Sums of squares for a spin-½ chain with XIX, XZ and ZX terms

Each site n ∈ ℤ has a spin ½, with Pauli matrices Xₙ, Yₙ, Zₙ, and

H = Σₙ [−XₙXₙ₊₂ + 0.5 (XₙZₙ₊₁ + ZₙXₙ₊₁)].

Bound the ground-state energy per site, e, by writing H as a constant plus squares.

Bounds are rounded outwards (lower ones down, upper ones up), but values after ≈ are rounded to the nearest. Gaps come from the printed numbers, unless stated otherwise.

Term by term, e ≥ −2. Anticommuting terms do better, with a term shared among its translates where that helps: (0.25X₁Z₂ + 0.25X₂Z₃)² = 0.125 and (−X₁X₃ + 0.5Z₁X₂)² = 1.25, so e ≥ −√0.125 − √1.25 ≥ −1.472.

A square A†A has a nonnegative mean, and a Pauli string's lies in [−1, 1]. Write ≃ for equality once summed over translates.
A = 9 + 3X₂Z₃ + 3Z₃X₄ − 7X₁X₃ has A†A = 148 + 54X₂Z₃ + 54Z₃X₄ − 126X₁X₃ + 18X₂X₄ ≃ 148 + 54X₁Z₂ + 54Z₁X₂ − 108X₁X₃.
The summand of H is then ≃ (1/108) A†A − 37/27, so e ≥ −37/27 ≈ −1.3704.

A better choice:
B = 11 − 3Y₂Y₃ + 6Z₃X₄ + 4Y₁Y₃ − 8X₃X₅ has B†B = 246 − 24Y₁Y₂ − 66Y₂Y₃ + 132Z₃X₄ + 88Y₁Y₃ − 176X₃X₅ ≃ 246 − 90Y₁Y₂ + 132Z₁X₂ − 176X₁X₃ + 88Y₁Y₃.
C = 2 + 10X₁Z₂ + 5Y₁Y₂ + 2Z₁X₂ − 4Y₂Y₃ − 9Z₂X₃ has C†C = 230 + 60X₁Z₂ + 60Y₁Y₂ + 108Z₁X₂ + 72X₂Z₃ − 16Y₂Y₃ − 36Z₂X₃ − 180X₁X₃ − 40Y₁Y₃ ≃ 230 + 132X₁Z₂ + 44Y₁Y₂ + 72Z₁X₂ − 180X₁X₃ − 40Y₁Y₃.
The summand of H is then ≃ 0.00172 B†B + 0.00379 C†C − 1.29482 − 0.00028 X₁Z₂ − 0.01196 Y₁Y₂ + 0.00008 Z₁X₂ − 0.01508 X₁X₃ + 0.00024 Y₁Y₃, so e ≥ −1.32246, after subtracting the sizes of the leftover strings.

Matrix-product states of bond dimension χ give e ≤ −1.229 (χ = 2) and −1.234 (χ = 4 to 32). From its unrounded means, the best has ⟨B†B⟩ = 30 and ⟨C†C⟩ = 5.6. With their weights these contribute 0.052 + 0.021 = 0.073 to its excess of about 0.088 over −1.32246, and the leftover strings the rest. The best product state found has −1.2071, which puts the correlation energy at about 0.0269. Gaps to −1.234 below are fractions of that.

A semidefinite program finds the best squares built from all strings, of limited length, in a window of sites, with leftover terms of H bounded by their size:

most factors | most sites spanned | window | strings | e ≥ | gap | time
1 | 1 | 4 | 13 | −2 | 28× | 0.02 s
1 | 1 | 12 | 37 | −2 | 28× | 0.02 s
2 | 2 | 4 | 40 | −1.367 | 494% | 0.02 s
2 | 2 | 10 | 112 | −1.285 | 190% | 0.05 s
2 | 3 | 6 | 100 | −1.288 | 201% | 0.04 s
3 | 3 | 4 | 112 | −1.367 | 494% | 0.03 s
3 | 3 | 6 | 208 | −1.286 | 193% | 0.2 s
2 | 3 | 10 | 184 | −1.265 | 115% | 0.2 s
3 | 3 | 8 | 304 | −1.261 | 100% | 0.9 s
3 | 3 | 12 | 496 | −1.249 | 56% | 5 s
3 | 4 | 6 | 397 | −1.286 | 193% | 0.5 s
4 | 4 | 6 | 640 | −1.286 | 193% | 2 s

So −1.249 ≤ e ≤ −1.234. The lower bound comes from the row (3, 3, 12), by a separate certificate that is not printed. The row (2, 3, 10) falls from −1.265 to −1.268 when the squares may not use Yₙ anywhere, −1.267 without XₙXₙ₊₁, −1.267 without ZₙXₙ₊₂, −1.267 without XₙZₙ₊₂, −1.267 without Xₙ, −1.266 without XₙYₙ₊₁ and −1.266 without YₙXₙ₊₁. Dropping the identity alone widens its unrounded gap by under 1%. Other strings, which it uses no more than these, were not tested.

uncertified mean | best row's optimum | trial state
XₙXₙ₊₂ | 0.777 | 0.796
XₙZₙ₊₁ | −0.472 | −0.438
ZₙXₙ₊₁ | −0.472 | −0.438
YₙYₙ₊₁ | 0.128 | 0.108
YₙYₙ₊₂ | −0.147 | −0.089